Gap at charge neutrality of a Dirac cone in a centred rectangular superlattice with plane group c2mm

In the infinite plane, H = σ·p + U + mσz with p = −i∇ and

U = −0.4 C₁
m = 0.1 − 0.5 C₂
C₁ = cos x cos y
C₂ = cos 2x

The coordinates are the phases of the reciprocal basis vectors b₁ and b₂, the second anticlockwise of the first, and energies are in units of ħ|b₁| times the cone's velocity. Reciprocal vectors G = (h, j) have integer entries with h + j even, and |G|² = h² + 1.5j². Number the bands in order as …, −1, 1, …, continuing from the bare cones. Bound Δ = min E₁(k) − max E₋₁(k).

Bounds, including those on ‖W‖ and |k| below, are rounded outwards (lower ones down, upper ones up). Percentages and bounds on Δ come from the printed numbers.

Subdivision and term-by-term estimates bound the two entries of W = U + mσz: −0.8 ≤ 0.1 − 0.4 C₁ − 0.5 C₂ ≤ 0.65 and −0.65 ≤ −0.1 − 0.4 C₁ + 0.5 C₂ ≤ 0.8. So ‖W‖ ≤ 0.8.

H has no lowest level, so a truncated matrix A gives no bound by itself. In the window |E| < 0.9, and for |k| ≤ 1.021, an omitted wave keeps a margin d = |G| − 1.021 − 0.8 − 0.9. If every d is positive, the omitted block of H − E has an inverse between ±1/d, even while W is being switched on. So by the Schur complement, with N states kept, bands −1 and 1 lie between levels N/2 and N/2 + 1 of A − R and the same levels of A + R, where R = Σ W|p⟩⟨p|W/d over the omitted states. A bound counts only if it falls inside the window. Where a coarse search puts the edges:

states | least d | E₋₁ at Γ, in A | certified | E₁ at Γ, in A | certified
18 | (√10 − 1.021) − 1.7 ≈ 0.44 | −0.0879 | [−0.0915, −0.0843] | 0.0879 | [0.0843, 0.0915]
46 | (√22 − 1.021) − 1.7 ≈ 1.97 | −0.08790 | [−0.08792, −0.08789] | 0.08790 | [0.08789, 0.08792]

The lattice's symmetries, with the spin turned to match and time reversed for each reflection, leave 1/4 of the zone, a quadrilateral with corners Γ = (0, 0), (1, 0), (1, 1/6) and (0, 5/6).

k | bare cones | E₋₁ | E₁
Γ | 0, 0 | [−0.088, −0.087] | [0.087, 0.088]
(1/2, 1/2) | −0.79, 0.79 | [−0.724, −0.723] | [0.723, 0.724]
(1, 0) | −1.00, 1.00 | [−0.740, −0.738] | [0.738, 0.740]
(1, 1/6) | −1.02, 1.02 | [−0.761, −0.760] | [0.760, 0.761]

A is affine in k. On a triangle, the top Ritz value of A + R in the centre's states up to band −1 is convex, and so greatest at a corner. Six triangles give E₋₁ ≤ −0.011:

corners | top Ritz value there
Γ, (1/2, 0), (1/2, 1/12) | −0.021, −0.452, −0.463
Γ, (1/2, 1/12), (1/2, 1/2) | −0.016, −0.425, −0.699
Γ, (1/2, 1/2), (0, 5/6) | −0.011, −0.682, −0.669
(1/2, 0), (1, 0), (1/2, 1/12) | −0.455, −0.732, −0.461
(1/2, 1/12), (1, 0), (1, 1/6) | −0.463, −0.730, −0.752
(1/2, 1/12), (1, 1/6), (1/2, 1/2) | −0.452, −0.737, −0.661

For E₁, add to A − R a large multiple of the projector on the centre's states up to band −1. By its rank, the least eigenvalue is still at most the level that bounds E₁. That is concave, and so least at a corner. Six triangles give E₁ ≥ 0.011:

corners | least eigenvalue there
Γ, (1/2, 0), (1/2, 1/12) | 0.021, 0.452, 0.463
Γ, (1/2, 1/12), (1/2, 1/2) | 0.015, 0.424, 0.699
Γ, (1/2, 1/2), (0, 5/6) | 0.011, 0.681, 0.667
(1/2, 0), (1, 0), (1/2, 1/12) | 0.455, 0.732, 0.461
(1/2, 1/12), (1, 0), (1, 1/6) | 0.463, 0.730, 0.752
(1/2, 1/12), (1, 1/6), (1/2, 1/2) | 0.452, 0.736, 0.660

Conversely, E₋₁ ≥ −0.087911 at Γ and E₁ ≤ 0.087911 there too, so Δ ≤ 0.175822. The slack is the distance to that, as a share of its size. Now bisect the worst cell repeatedly, each half keeping its parent's bound if that is better.

triangles | max E₋₁ ≤ | min E₁ ≥ | Δ ≥ | slack | time
6 + 6 | −0.011 | 0.011 | 0.022 | 87% | 0.3 s
24 + 24 | −0.073 | 0.073 | 0.146 | 17% | 1.4 s
100 + 100 | −0.087897 | 0.087897 | 0.175794 | 0.016% | 4.7 s

So 0.175794 ≤ Δ ≤ 0.175822. Discarding the cells whose bounds rule them out puts the maximum within 0.004 of Γ and the minimum within 0.004 of Γ, up to symmetry.